Temple and Schur bounds for Fe₃ as a sulfide-bridged linear trimer

Sites 1, 3 are Fe²⁺ (s = 2); site 2 is Fe³⁺ (s = 5/2). H = Σ J Sᵢ·Sⱼ over 3 bonds (model values, cm⁻¹):
J = 100 on 2–3
J = 80 on 1–2
J = 55 on 1–3
Bound E(S), the lowest energy of total spin S, and find the ground state's spin.

Bounds are rounded outwards (lower ones down, upper ones up), and the squared elements w and the terms of Schur's sum are rounded up. Errors and differences come from the printed numbers.

With S(…) summing spins, H is H₀ = 55 S₁·S₃ + 80 S(1,3)·S₂ plus V = 20 S₂·S₃. If S(1,3) has spin a, H₀ has Kambe's levels ε = −12.5 a(a+1) + 40 S(S+1) − 680. Also 20 S₂·S₃ ≥ −20×2×(5/2 + 1) = −140.

By Weyl, a sector's nth level is at least its nth ε − 140; ρ is this bound for n = 2. Its first Kambe state has ⟨H⟩ = η ≥ E, where each bond of V adds J × projection factors × the dot product of the groups it joins. V's squared elements w to other states follow from 6j symbols, and only nonzero ones are listed. Temple gives E ≥ η − Σw/(ρ − η) if η < ρ. The Schur complement gives E ≥ L if L < ρ and Σ w/(ε − 140 − L) ≤ η − L.

S = 3/2, 4 multiplets: a = 4 at ε = −780, 3 at −680, 2 at −605, 1 at −555.
  η = −780 + 20×(1/2)×(−25/2) = −905, and ρ = −820.
  To a = 3 at −680: w = 20²×135/112 < 482.2
  Temple: E ≥ −905 − 482.2/85 ≥ −910.68.
  Schur: L = −910.34 works, as 482.2/90.34 ≤ 5.338 ≤ 5.34.

S = 1/2, 2 multiplets: a = 3 at ε = −800, 2 at −725.
  η = −800 + 20×(1/2)×(−10) = −900, and ρ = −865.
  To a = 2 at −725: w = 20²×1 = 400
  Temple: E ≥ −900 − 400/35 ≥ −911.43.
  Schur: L = −909.08 works, as 400/44.08 ≤ 9.075 ≤ 9.08.

Diagonalization certifies −908.5078 ≤ E(3/2) ≤ −908.5077. Errors from that upper end, relative to η − E ≈ −905 + 908.5077 = 3.5077, with Schur and Ritz keeping the lowest Kambe states exactly:
  Weyl: ≥ −920 (328%)
  Temple: ≥ −910.68 (62%)
  1 state: ≥ −910.34 (52%), ≤ −905 (100%)
  2 states: ≥ −908.582 (2.1%), ≤ −908.36 (4.2%)
  3 states: ≥ −908.5099 (0.063%), ≤ −908.5035 (0.12%)
Second-order perturbation theory, −905 − 482.2/100 ≈ −909.82, is too low by 37% of η − E.

For other spins Weyl gives E(5/2) ≥ −720 from a = 4, E(7/2) ≥ −440 from a = 4, E(9/2) ≥ −80 from a = 4, and no less for the rest. That leaves S = 1/2 and 3/2 open. With every sector diagonalized, E(3/2) ≤ −908.5077 and any other spin has E ≥ −903.681, so 3/2 is lowest, by at least 4.8267 cm⁻¹.